Free energy of the Blume–Capel model on a two-dimensional net with coordination 3, 4 and 5

The infinite net has sites A, B, C and D in each cell (x,y). The bonds are A–A(0,1), A–B, A–D, A–D(0,−1), B–B(0,1), B–C(−1,0), C–C(0,1), C–D and their translates, where a bare letter means cell 0. Each site has a spin σ = +1, 0 or −1. The Boltzmann weight has a factor 2^(σᵢσⱼ) for each bond and (1/8)^(σᵢ²) for each site. Z sums these weights on a box of N sites with free boundaries. Bound p = lim (ln Z)/N, which is −βf per site.

Bounds are rounded outwards (lower ones down, upper ones up). Gaps and percentages come from the printed numbers.

Give the states +, 0, − independent probabilities (1/10, 4/5, 1/10) on every site. By Gibbs–Bogoliubov, p is at least any state's entropy plus its mean log weight, here 0.6390 + (1/5) ln(1/8), so p ≥ 0.2231.

Order the sites by y, then x, then letter, and write the weight as a product of one factor W per site, which depends on that site and on a few earlier ones, its shield. Summing over the last site turns its W into a number R(shield), and so on backwards, so each site multiplies Z by between min R and max R. Moving a positive factor from some sites in one W to their translates in another leaves p unchanged, and can make R more even. Each site is numbered 0, and its shield 1, 2, … is the first k of its list, but always includes those before the semicolon, with which it interacts.
A: D(0,−1), A(0,−1); C(−1,0), B(0,−1), C(0,−1), B(1,−1), A(1,−1), D(1,−1)
B: A, C(−1,0), B(0,−1); A(−1,0), D(−1,0), C(0,−1), B(−1,0), B(1,−1)
C: C(0,−1); A, B(1,−1), A(1,−1), D(1,−1), B, C(1,−1), C(−1,0)
D: C, A; B, C(−1,0), A(−1,0), D(−1,0), B(1,−1), A(1,−1)
Shield states are listed up to reversing all spins.

With nothing moved, only the sites that interact with site 0 matter.
A: W = 2^(σ₀σ₁ + σ₀σ₂) · (1/8)^(σ₀²), so R(++) = 1/2 + 1 + 1/32 = 49/32, R(+0) = R(0+) = 1/4 + 1 + 1/16 = 21/16, R(+−) = R(00) = 2×1/8 + 1 = 5/4.
B: W = 2^(σ₀σ₁ + σ₀σ₂ + σ₀σ₃) · (1/8)^(σ₀²), so R(+++) = 2 + 1/64 = 129/64, R(++0) = R(+0+) = R(0++) = 1/2 + 1 + 1/32 = 49/32, R(+0−) = R(+−0) = R(0+−) = R(000) = 2×1/8 + 1 = 5/4, and otherwise R = 21/16.
C: W = 2^(σ₀σ₁) · (1/8)^(σ₀²), so R(+) = 1/4 + 1 + 1/16 = 21/16, R(0) = 2×1/8 + 1 = 5/4.
D: W = 2^(σ₀σ₁ + σ₀σ₂) · (1/8)^(σ₀²), so R(++) = 1/2 + 1 + 1/32 = 49/32, R(+0) = R(0+) = 1/4 + 1 + 1/16 = 21/16, R(+−) = R(00) = 2×1/8 + 1 = 5/4.
Hence 5/4 × 5/4 × 5/4 × 5/4 ≤ e^(4p) ≤ 49/32 × 129/64 × 21/16 × 49/32, and 0.223 ≤ p ≤ 0.457.

At k = 1, move factors from 2 of A to 0 of A; 1 of A to 0 of D; 1 of C to 0 of C and 1,2 of A to 0,2 of D.
A: W = 2^(σ₀σ₁ + σ₀σ₂) · (1/8)^(σ₀²) · (17/16)^(σ₀² − σ₁² − σ₂²) · (8/9)^(σ₁σ₂), so R(++) = 64/153 + 2048/2601 + 4/153 = 356/289, R(+0) = R(0+) = 1/4 + 16/17 + 1/16 = 341/272, R(+−) = 2×9/68 + 288/289 = 729/578, R(00) = 2×17/128 + 1 = 81/64.
B: W = 2^(σ₀σ₁ + σ₀σ₂ + σ₀σ₃) · (1/8)^(σ₀²), so R(+++) = 2 + 1/64 = 129/64, R(++0) = R(+0+) = R(0++) = 1/2 + 1 + 1/32 = 49/32, R(+0−) = R(+−0) = R(0+−) = R(000) = 2×1/8 + 1 = 5/4, and otherwise R = 21/16.
C: W = 2^(σ₀σ₁) · (1/8)^(σ₀²) · (17/16)^(σ₀² − σ₁²), so R(+) = 1/4 + 16/17 + 1/16 = 341/272, R(0) = 2×17/128 + 1 = 81/64.
D: W = 2^(σ₀σ₁ + σ₀σ₂) · (1/8)^(σ₀²) · (17/16)^(σ₀²) · (9/8)^(σ₀σ₂), so R(++) = 0.5977 + 1 + 0.0295 ≈ 1.627, R(+0) = 0.266 + 1 + 0.066 = 1.332, R(+−) = 0.118 + 1 + 0.149 = 1.267, R(0+) = 0.299 + 1 + 0.059 = 1.358, R(00) = 2×0.133 + 1 = 1.266.
Hence, rounding outwards, 356/289 × 5/4 × 341/272 × 1.265 ≤ e^(4p) ≤ 81/64 × 129/64 × 81/64 × 1.628, and 0.223 ≤ p ≤ 0.415.

At k = 2, move factors from 2 of A to 0 of A; 1 of A to 0 of D; 2 of D to 0 of A; 1 of D to 0 of C; 1,2 of A to 0,2 of D and 1,2 of D to 0,2 of C.
A: W = 2^(σ₀σ₁ + σ₀σ₂) · (1/8)^(σ₀²) · (16/15)^(σ₀² − σ₁² − σ₂²) · (13/12)^(σ₀²) · (8/9)^(σ₁σ₂), so R(++) = 0.4514 + 0.7813 + 0.0282 ≈ 1.261, R(+0) = R(0+) = 0.2708 + 0.9375 + 0.0677 = 1.276, R(+−) = 2×0.1428 + 0.9888 ≈ 1.274, R(00) = 2×0.1444 + 1 ≈ 1.289.
B: W = 2^(σ₀σ₁ + σ₀σ₂ + σ₀σ₃) · (1/8)^(σ₀²), so R(+++) = 2 + 1/64 = 129/64, R(++0) = R(+0+) = R(0++) = 1/2 + 1 + 1/32 = 49/32, R(+0−) = R(+−0) = R(0+−) = R(000) = 2×1/8 + 1 = 5/4, and otherwise R = 21/16.
C: W = 2^(σ₀σ₁) · (1/8)^(σ₀²) · (17/16)^(σ₀²) · (8/7)^(σ₀σ₂), so R(++) = 0.304 + 1 + 0.058 = 1.362, R(+0) = 0.266 + 1 + 0.066 = 1.332, R(+−) = 0.232 + 1 + 0.076 = 1.308, R(0+) = 0.152 + 1 + 0.116 = 1.268, R(00) = 2×0.133 + 1 = 1.266.
D: W = 2^(σ₀σ₁ + σ₀σ₂) · (1/8)^(σ₀²) · (16/15)^(σ₀²) · (12/13)^(σ₂²) · (16/17)^(σ₁²) · (9/8)^(σ₀σ₂) · (7/8)^(σ₁σ₂), so R(++) = 0.456 + 0.760 + 0.023 = 1.239, R(+0) = 0.251 + 0.941 + 0.063 = 1.255, R(+−) = 0.117676 + 0.992889 + 0.148933 ≈ 1.259, R(0+) = 0.277 + 0.923 + 0.055 = 1.255, R(00) = 2×0.1333 + 1 ≈ 1.267.
Hence, rounding outwards, 1.260 × 5/4 × 1.265 × 1.238 ≤ e^(4p) ≤ 1.289 × 129/64 × 1.362 × 1.267, and 0.225 ≤ p ≤ 0.376.

Next, arbitrary moved factors are optimized for each side separately, the lower one by a local search. The upper bound is then the Markov entropy decomposition, which replaces the entropy per site by that of a site given its shield. Gaps are relative to Δ = p + 0.2877, the gain over uniformly random states, which is 0.535 at the midpoint of the best bounds.
k | shield states | p ≥ | p ≤ | gap/Δ | time
1 | 26 | 0.231 | 0.279 | 9.0% | 0.1 s
2 | 29 | 0.236 | 0.271 | 6.5% | 0.1 s
3 | 56 | 0.239 | 0.257 | 3.4% | 0.2 s
4 | 164 | 0.2451 | 0.2500 | 0.92% | 0.2 s
5 | 488 | 0.24710 | 0.24794 | 0.16% | 0.5 s
6 | 1,460 | 0.24736 | 0.24765 | 0.054% | 2 s
7 | 4,376 | 0.24741 | 0.24760 | 0.036% | 14 s
8 | 13,124 | 0.247477 | 0.247533 | 0.010% | 96 s

The Bethe approximation, 0.2459, lies 0.29% of Δ below the best lower bound. At k = 5, the upper bound is 0.457 with nothing moved, 0.2838 with one-site factors, 0.24811 with pairs and 0.24794 with triples, as with all factors.

The local distribution that attains the k = 8 upper bound has, uncertified, ⟨σᵢσⱼ⟩ = 0.044 and ⟨σᵢ²⟩ = 0.243, against 0 and 0.200 in the product state. With the weight (1/8)^(σᵢ²) changed to w^(σᵢ²), w = 25/204 gives p ≤ 0.242769 and w = 51/400 gives p ≤ 0.252387. As p is convex in ln w, with slope ⟨σᵢ²⟩, chords to p ≥ 0.247477 prove 0.237 ≤ ⟨σᵢ²⟩ ≤ 0.248, averaged over sites.